Local energies of the spin-(1, ½) XXZ chain with rhombic anisotropy

Each cell n ∈ ℤ has spins aₙ and bₙ of lengths 1 and ½ (ħ = 1), and

H = Σₙ [aˣₙbˣₙ + aʸₙbʸₙ + bˣₙaˣₙ₊₁ + bʸₙaʸₙ₊₁ + 0.5 (aᶻₙbᶻₙ + bᶻₙaᶻₙ₊₁) − [(aˣₙ)² − (aʸₙ)²]].

Bound the ground-state energy per cell, e, by Barta's inequality with Jastrow functions.

Bounds are rounded outwards (lower ones down, upper ones and ⟨H⟩ up), but a fraction's decimal after ≈ is rounded to the nearest. Gaps come from the printed bounds.

Turning every aₙ by π about z leaves no positive off-diagonal element. The ground state is then nonnegative, so for any ψ > 0, e is an average of the local energy Hψ/ψ per cell over configurations, and at least its minimum. For spins of length s and z component m, put ψ = φ Π √binomial(2s, s + m). A step from m to m ± 1 then contributes s ∓ m in place of a square root. A pattern lists the sites in the order a₁, b₁, a₂, … and repeats. In patterns, +, 0 and − are m = 1, 0 and −1.

For φ = 1 the local energy is −0.5 on +↑, −3.5 on +↓, −1 on 0↑, −2 on +↑+↓ and −2.25 on +↓0↓, and a search of all patterns finds nothing lower than −3.5.

For φ = Πₙ u^((aᶻₙ)²), lowering aᶻₙ and raising bᶻₙ multiplies φ by u^(−2aᶻₙ + 1); lowering bᶻₙ and raising aᶻₙ₊₁, by u^(2aᶻₙ₊₁ + 1); lowering aᶻₙ twice, by 1 (with the values before the move).

pattern | local energy | at u = 7/3
+↑ | −0.5 | −0.5000
+↓ | −1.5 − 2u⁻¹ | −2.3571
0↑ | −u | −2.3333
+↑+↓ | −1 − u⁻¹ | −1.4286
+↓0↓ | −0.75 − u⁻¹ − 0.5u | −2.3452

Each piece of the local energy depends on at most two consecutive spins, so a configuration is a path through overlapping words, and the lowest is a cycle. The table shows a few, including the lowest from a search of them all, the pattern +↓, so e ≥ −33/14 ≈ −2.3571.

For φ = Πₙ u^((aᶻₙ)²) v^(2 (aᶻₙbᶻₙ + bᶻₙaᶻₙ₊₁)), lowering aᶻₙ and raising bᶻₙ multiplies φ by u^(−2aᶻₙ + 1) v^(−2bᶻₙ₋₁ + 2aᶻₙ + 2aᶻₙ₊₁ − 1); lowering bᶻₙ and raising aᶻₙ₊₁, by u^(2aᶻₙ₊₁ + 1) v^(−2aᶻₙ − 2aᶻₙ₊₁ + 2bᶻₙ₊₁ − 1); lowering aᶻₙ twice, by v^(−4bᶻₙ₋₁ − 4bᶻₙ).

pattern | local energy | at u = 10/7, v = 7/8
+↑ | 0.5 − v⁻⁴ | −1.2060
+↓ | −0.5 − 2u⁻¹v⁴ − v⁴ | −1.9068
0↑ | −u | −1.4286
+↑+↓ | −1 − u⁻¹v² | −1.5359
+↑−↓ | −1 − u⁻¹v⁻² | −1.9143
0↑0↓ | −uv⁻² | −1.8659

With words of four spins, the search finds no cycle below the pattern +↑−↓, so e ≥ −67/35 ≈ −1.9143.

A matrix-product state of bond dimension 32 gives e ≤ −1.7542. Each row below optimizes one factor for every product of z components of its type and of even degree. Distances count places in the order above. The factors printed above were simplified, so a row of the same type can do better. A gap is the distance to −1.7542 as a fraction of |e| ≈ 1.7542.

products | factors | e ≥ | gap | some lowest patterns | ⟨H⟩ in ψ | time
one site | 1 | −2.351 | 34% | 0↓, −↑ | −1.567 | 0.01 s
pairs, distance ≤ 1 | 3 | −1.897 | 8.1% | −↑, +↑−↓, +↓−↑ | −1.738 | 0.01 s
pairs, distance ≤ 2 | 5 | −1.879 | 7.1% | −↑, +↑−↑, 0↑0↓ | −1.739 | 0.02 s
pairs, distance ≤ 3 | 7 | −1.856 | 5.8% | −↑, 0↑0↓, +↑0↓−↓0↑ | −1.740 | 0.05 s
pairs, distance ≤ 4 | 9 | −1.855 | 5.7% | −↑, 0↑0↓, +↑−↑+↓ | −1.740 | 0.1 s
degree ≤ 4, distance ≤ 2 | 9 | −1.806 | 3.0% | +↑, +↓, 0↑ | −1.7511 | 0.04 s
degree ≤ 4, distance ≤ 3 | 19 | −1.795 | 2.3% | +↓, 0↑, −↑ | −1.7513 | 0.2 s

So local energies and that state give −1.795 ≤ e ≤ −1.7542. The lower bound comes from the optimized factors of the row “degree ≤ 4, distance ≤ 3”, by a separate certificate that is not printed. For comparison, locally translation-invariant density matrices on six spins give e ≥ −1.7619 (0.4 s), a gap of 0.0077, which is 5.3 times narrower than the 0.0408 of local energies. Altogether, with those density matrices, −1.7619 ≤ e ≤ −1.7542.